Casimir inequalities for a spin-½ Heisenberg strip with two sites, two triangles and four squares per cell

Each cell n ∈ ℤ has spins aₙ and bₙ of length ½ (ħ = 1), and

H = Σₙ [aₙ·bₙ + aₙ·aₙ₊₁ + bₙ·bₙ₊₁ + aₙ·bₙ₊₁ + bₙ·aₙ₊₂].

Bound the ground-state energy per cell, e, in exact rationals by adding angular momenta.

Bounds and percentage ranges are rounded outwards (lower ends down, upper ends up), but a fraction's decimal after ≈ is rounded to the nearest. The gap and percentages come from the printed bounds.

Averaged over n, let x = ⟨aₙ·bₙ⟩, y = ⟨aₙ·aₙ₊₁ + bₙ·bₙ₊₁⟩/2, z = ⟨aₙ·bₙ₊₁⟩ and u = ⟨bₙ·aₙ₊₂⟩, so that e = x + 2y + z + u. A block here is two groups of spins, with one coupling inside each and one between them. The pairs in a group of total length A add up to [A(A + 1) − Σs(s + 1)]/2, and groups of lengths A ≥ B have a scalar product in [−B(A + 1), AB]. A block's lowest level, averaged over its images under the lattice's symmetries, is a linear inequality on the means, and a linear program combines these.

Single bonds give x ≥ −3/4, y ≥ −3/4, z ≥ −3/4 and u ≥ −3/4, so e ≥ −3/4 − 3/2 − 3/4 − 3/4 = −15/4 = −3.75.

Blocks of three spins:
- (a₁ + b₁ + b₂)² ≥ 3/4 (spin ½ or more) puts its three pairs' sum at or above (3/4 − 3×3/4)/2, so x + y + z ≥ −3/4 (the last optimum had −9/4).
- a₃·(b₁ + a₂) ≥ −½×(1 + 1), so y + u ≥ −1 (was −3/2).
Then e = (x + y + z) + (y + u) ≥ −3/4 − 1 = −7/4 = −1.75. An optimal point is x = −1/4, y = −1/4, z = −1/4, u = −3/4. Such blocks of four, five or six gain nothing in x, y, z and u alone.

Bring in the uncoupled p = ⟨bₙ·aₙ₊₁⟩ and q = ⟨aₙ·aₙ₊₂ + bₙ·bₙ₊₂⟩/2, which must cancel in the end:
- With a₂ + b₂ + a₃ of length ½ or 3/2, 3 (b₁ + b₃ + a₄)·(a₂ + b₂ + a₃) + 5 (a₂·b₂ + a₂·a₃ + b₂·a₃) is at least −15/4 − 15/4 = −15/2 or −45/4 + 15/4 = −15/2, so 8x + 14y + 3z + 6u + 8p + 3q ≥ −15/2.
- With a₂ + a₃ of length 0 or 1, (a₂ + a₃)·(a₁ + b₁ + b₃ + a₄) + 3 a₂·a₃ is at least 0 − 9/4 = −9/4 or −3 + 3/4 = −9/4, so x + 5y + z + u + p + 2q ≥ −9/4.
- With a₂ + b₂ of length 0 or 1, 2 (a₂ + b₂)·(a₁ + b₃ + a₄) + 5 a₂·b₂ is at least 0 − 15/4 = −15/4 or −5 + 5/4 = −15/4, so 5x + 4y + 4z + 2u + 2q ≥ −15/4.
- With a₂ + b₂ + a₃ of length ½ or 3/2, (b₁ + a₄)·(a₂ + b₂ + a₃) + a₂·b₂ + a₂·a₃ + b₂·a₃ is at least −1 − 3/4 = −7/4 or −5/2 + 3/4 = −7/4, so x + 3y + 2u + 2p + q ≥ −7/4.
- b₂·(a₁ + b₁ + b₃ + a₄) ≥ −½×(2 + 1), so 2y + z + u ≥ −3/2.
- With a₁ + b₂ of length 0 or 1, −2 a₃·(a₁ + b₂) + a₁·b₂ is at least 0 − 3/4 = −3/4 or −1 + 1/4 = −3/4, so z − 2p − 2q ≥ −3/4.
Then e = (2/271)(8x + 14y + 3z + 6u + 8p + 3q) + (24/271)(x + 5y + z + u + p + 2q) + (31/271)(5x + 4y + 4z + 2u + 2q) + (76/271)(x + 3y + 2u + 2p + q) + (21/271)(2y + z + u) + (96/271)(z − 2p − 2q) ≥ −15/271 − 54/271 − 465/1084 − 133/271 − 63/542 − 72/271 = −1687/1084 ≈ −1.5563. An optimal point is x = −61/1084, y = −349/1084, z = −285/1084, u = −643/1084, p = 233/1084, q = 31/1084.

Bring in the uncoupled r = ⟨bₙ·aₙ₊₃⟩, which must cancel in the end:
- With b₁ + a₂ + a₃ + b₃ + a₄ of length ½, 3/2 or 5/2, 3 b₂·(b₁ + a₂ + a₃ + b₃ + a₄) + b₁·a₂ + b₁·a₃ + b₁·b₃ + b₁·a₄ + a₂·a₃ + a₂·b₃ + a₂·a₄ + a₃·b₃ + a₃·a₄ + b₃·a₄ is at least −9/4 − 3/2 = −15/4, −15/4 + 0 = −15/4 or −21/4 + 5/2 = −11/4, so 4x + 8y + z + 4u + 5p + 2q + r ≥ −15/4.
- With b₁ + a₂ + a₄ of length ½ or 3/2, 3 a₃·(b₁ + a₂ + a₄) + b₁·a₂ + b₁·a₄ + a₂·a₄ is at least −9/4 − 3/4 = −3 or −15/4 + 3/4 = −3, so 6y + 3u + p + q + r ≥ −3.
- With a₂ + a₄ of length 0 or 1, −2 b₁·(a₂ + a₄) + a₂·a₄ is at least 0 − 3/4 = −3/4 or −1 + 1/4 = −3/4, so −2p + q − 2r ≥ −3/4.
Then e = (3/22)(4x + 8y + z + 4u + 5p + 2q + r) + (1/11)(5x + 4y + 4z + 2u + 2q) + (5/22)(2y + z + u) + (1/66)(6y + 3u + p + q + r) + (3/11)(z − 2p − 2q) + (5/66)(−2p + q − 2r) ≥ −45/88 − 15/44 − 15/44 − 1/22 − 9/44 − 5/88 = −3/2 = −1.5. An optimal point is x = 0, y = −1/4, z = −3/8, u = −5/8, p = 3/16, q = 0, r = 3/16.

All two-group blocks of up to six among seven consecutive spins (ordered a₁, b₁, a₂, …), with 9 unknowns, give e ≥ −1.3968 from 9 inequalities, a separate certificate that is not printed. The uncoupled p, q and r were picked with hindsight, by trying subsets of the means in this program's certificate.

From above, take products of blocks in which two groups at full length are coupled to their least total spin. The projection theorem gives the moments, and a bond between blocks has their product. Periods of 1, 2, 3 and 4 cells were searched.
- Single spins, repeated every two cells: point a₁, b₂ up and b₁, a₂ down. Then x = −1/4, y = −1/4, z = 1/4 and u = −1/4, so e ≤ −3/4 = −0.75.
- Pairs: nothing lower was found.
- Up to four spins, repeated every two cells: couple b₁ + a₂ (spin 1) with b₂ + a₃ (spin 1) to a singlet, so that, for example, ⟨b₁·b₂⟩ = −1/2. Then x = (0 − 1/2)/2 = −1/4, y = (2×0 − 2×1/2)/4 = −1/4, z = 0 and u = (−1/2 + 0)/2 = −1/4, so e ≤ −1.

Numerically, weighted clusters of 13 spins certify e ≥ −1.283 (3 s for the best cluster tried), and a matrix-product state of bond dimension 32 certifies e ≤ −1.269 (0.9 s). The gap between the rational bounds −1.3968 (from all two-group blocks) and −1 is 0.397, about 31% of |e| ≈ 1.269. By the numerical bounds, the rational lower bound's own error is 28 to 33% of that gap.

The matrix-product state has x = −0.206, y = −0.330, z = 0.031, u = −0.435, p = 0.230, q = 0.120 and r = 0.181 (uncertified). Its excess over −3/2 is the sum of each inequality's slack times its multiplier:

inequality | slack | multiplier | product
4x + 8y + z + 4u + 5p + 2q + r ≥ −15/4 | 0.148 | 3/22 | 0.020
5x + 4y + 4z + 2u + 2q ≥ −15/4 | 0.894 | 1/11 | 0.081
2y + z + u ≥ −3/2 | 0.436 | 5/22 | 0.099
6y + 3u + p + q + r ≥ −3 | 0.246 | 1/66 | 0.004
z − 2p − 2q ≥ −3/4 | 0.081 | 3/11 | 0.022
−2p + q − 2r ≥ −3/4 | 0.048 | 5/66 | 0.004

These products, from the rounded means, add up to 0.230.

With coupling J on the u bonds, e = x + 2y + z + Ju. Keep to coupled pairs. Other blocks then matter too:
- a₂·(a₁ + a₃) ≥ −½×(1 + 1), so y ≥ −1/2.
- a₃·(b₁ + a₂ + a₄) ≥ −½×(3/2 + 1), so 2y + u ≥ −5/4.

J | optimal x, y, z, u | e ≥
0 to 1/2 | 0, −1/2, −1/4, −1/4 | −5/4 − (1/4)J
1/2 to 4 | −1/4, −1/4, −1/4, −3/4 | −1 − (3/4)J